Sturmian bounds for H₅⁴⁺ as a piece of the body-centred cubic lattice

Nuclei 1–5, each of charge 1, are fixed at (0,0,1), (1,1,0), (1,1,2), (2,2,1) and (2,2,3), in units of 2.5/√3. An electron in ℝ³, at distances r₁, …, r₅ from them, has H = −½Δ − 1/r₁ − … − 1/r₅ in atomic units. We enclose its ground energy E.

Bounds are rounded outwards (lower ones down, upper ones up), and the ratios Mv/v up for E's lower bound and down for its upper one. Gaps and percentages of −E come from the printed bounds.

The point group is Cs, and no two sites are equivalent. The table gives the distances Rᵢⱼ, the potential of the other charges Zⱼ, and ⟨H⟩ (rounded up) in each nucleus's own 1s orbital. Distances, overlaps and matrices are shown rounded, but used unrounded.
site | to 1 | to 2 | to 3 | to 4 | to 5 | Σ Zⱼ/Rᵢⱼ | 1s energy
1 | 0 | 2.5 | 2.5 | 4.08 | 5 | 1.24 | −1.72
2 | 2.5 | 0 | 2.89 | 2.5 | 4.79 | 1.36 | −1.83
3 | 2.5 | 2.89 | 0 | 2.5 | 2.5 | 1.55 | −2.01
4 | 4.08 | 2.5 | 2.5 | 0 | 2.89 | 1.39 | −1.86
5 | 5 | 4.79 | 2.5 | 2.89 | 0 | 1.16 | −1.64
Site 3 gives E ≤ −2.01, and merging all 5 units of charge gives E ≥ −12.5.

In the inner product of −½Δ + k²/2, k/rᵢ = Σₙ Pᵢₙ/n, where Pᵢₙ projects on the n² Sturmians of shell n about site i (hydrogen orbitals, all with exponent k). So H ≥ −k²/2 exactly when K = Σ ZᵢPᵢₙ/n is at most k (Birman–Schwinger). Past shell N, replacing 1/n by 1/(N+1) raises K and gives a lower bound on E, while replacing it by 0 gives an upper bound. As Σₙ Pᵢₙ = 1, either leaves a finite matrix.

For N = 1, K ≤ 2.5 + ½Σ ZᵢPᵢ₁, and that sum's nonzero eigenvalues are those of Mᵢⱼ = S(Rᵢⱼ)Zⱼ, with the overlap S(R) = (1+kR)e^(−kR). For a positive v, the top one lies between the least and greatest (Mv)ᵢ/vᵢ (Collatz–Wielandt). At k = 3.05, S(2.5) = 0.0042, S(2.89) = 0.0015 and the rest are under 0.0005. With v = 1 the greatest ratio is 1.015. So K ≤ 2.5 + 1.015/2 ≤ 3.05, and E ≥ −4.65125.
For the upper bound, K ≥ Σ ZᵢPᵢ₁. At k = 1.35, S(2.5) = 0.150, S(2.89) = 0.099, S(4.08) = 0.026, S(4.79) = 0.012 and S(5) = 0.0091. Here are M and a v:
M | 1 | 2 | 3 | 4 | 5 | v | Mv/v
1 | 1 | 0.150 | 0.150 | 0.026 | 0.009 | 2 | 1.497
2 | 0.150 | 1 | 0.099 | 0.150 | 0.012 | 3 | 1.356
3 | 0.150 | 0.099 | 1 | 0.150 | 0.150 | 3 | 1.448
4 | 0.026 | 0.150 | 0.150 | 1 | 0.099 | 3 | 1.383
5 | 0.009 | 0.012 | 0.150 | 0.099 | 1 | 2 | 1.400
So K reaches 1.356 ≥ 1.35, and E ≤ −0.91125.

More shells, with k tuned, give these bounds in interval arithmetic. Only functions invariant under Cs are needed, as the ground state is positive.
N | functions | tail 5/(N+1) | lower | upper | gap/(−E) | time
1 | 5 | 5/2 | −4.52 | −0.95 | 165% | 40 ms
2 | 20 | 5/3 | −2.82 | −1.37 | 67% | 30 ms
3 | 50 | 5/4 | −2.34 | −1.77 | 26% | 30 ms
4 | 100 | 1 | −2.23 | −2.02 | 9.7% | 40 ms
6 | 280 | 5/7 | −2.184 | −2.143 | 1.9% | 0.1 s
8 | 600 | 5/9 | −2.176 | −2.157 | 0.88% | 0.4 s
12 | 1820 | 5/13 | −2.1707 | −2.1652 | 0.25% | 5.4 s
From N = 8 to 12 the gap falls like N^−3.1. The upper bound passes site 3's −2.01 by N = 4. An uncertified Ritz calculation in 251 Gaussians gives −2.1686.

A cut only misprices the weight beyond it. Here, uncertified, are the N = 12 trial state's weights ⟨Pᵢₙ⟩ in percent, the Gaussians' ⟨1/rᵢ⟩ = −∂E/∂Zᵢ, and the same derivative of the N = 2 lower bound.
site | n=1 | 2 | 3 | 4 | 5 | 6 | n>6 | ⟨1/rᵢ⟩ | at N=2
1 | 6.0 | 13.5 | 26.7 | 29.1 | 14.9 | 4.5 | 5.3 | 0.427 | 0.954
2 | 12.1 | 19.6 | 28.7 | 24.3 | 8.8 | 2.4 | 4.1 | 0.517 | 1.03
3 | 36.6 | 30.2 | 20.2 | 8.7 | 1.7 | 0.8 | 1.8 | 0.789 | 1.22
4 | 16.5 | 23.7 | 29.5 | 20.1 | 5.2 | 1.7 | 3.3 | 0.578 | 1.05
5 | 3.0 | 8.9 | 22.8 | 31.4 | 19.8 | 6.8 | 7.3 | 0.370 | 0.843
So ⟨−½Δ⟩ ≈ −2.169 + 0.427 + 0.517 + 0.789 + 0.578 + 0.370 ≈ 0.51. Cutting only some sites from 8 shells to 2 drops the lower bound from −2.176 to −2.309 for {5} (6.1% of −E), −2.285 for {1} (5.0%), −2.256 for {2} (3.7%), −2.237 for {4} (2.8%) and −2.205 for {3} (1.3%).

Changing the charge of {4}, at N = 8:
charge | E
0.25 | [−1.831, −1.813]
0.5 | [−1.933, −1.916]
0.75 | [−2.045, −2.028]
1 | [−2.176, −2.157]
1.25 | [−2.351, −2.323]
1.5 | [−2.625, −2.558]
E is concave in it, with slope −⟨1/r₄⟩. So the chords from 1 to 0.5 and 1.25 prove 0.44 ≤ ⟨1/r₄⟩ ≤ 0.776.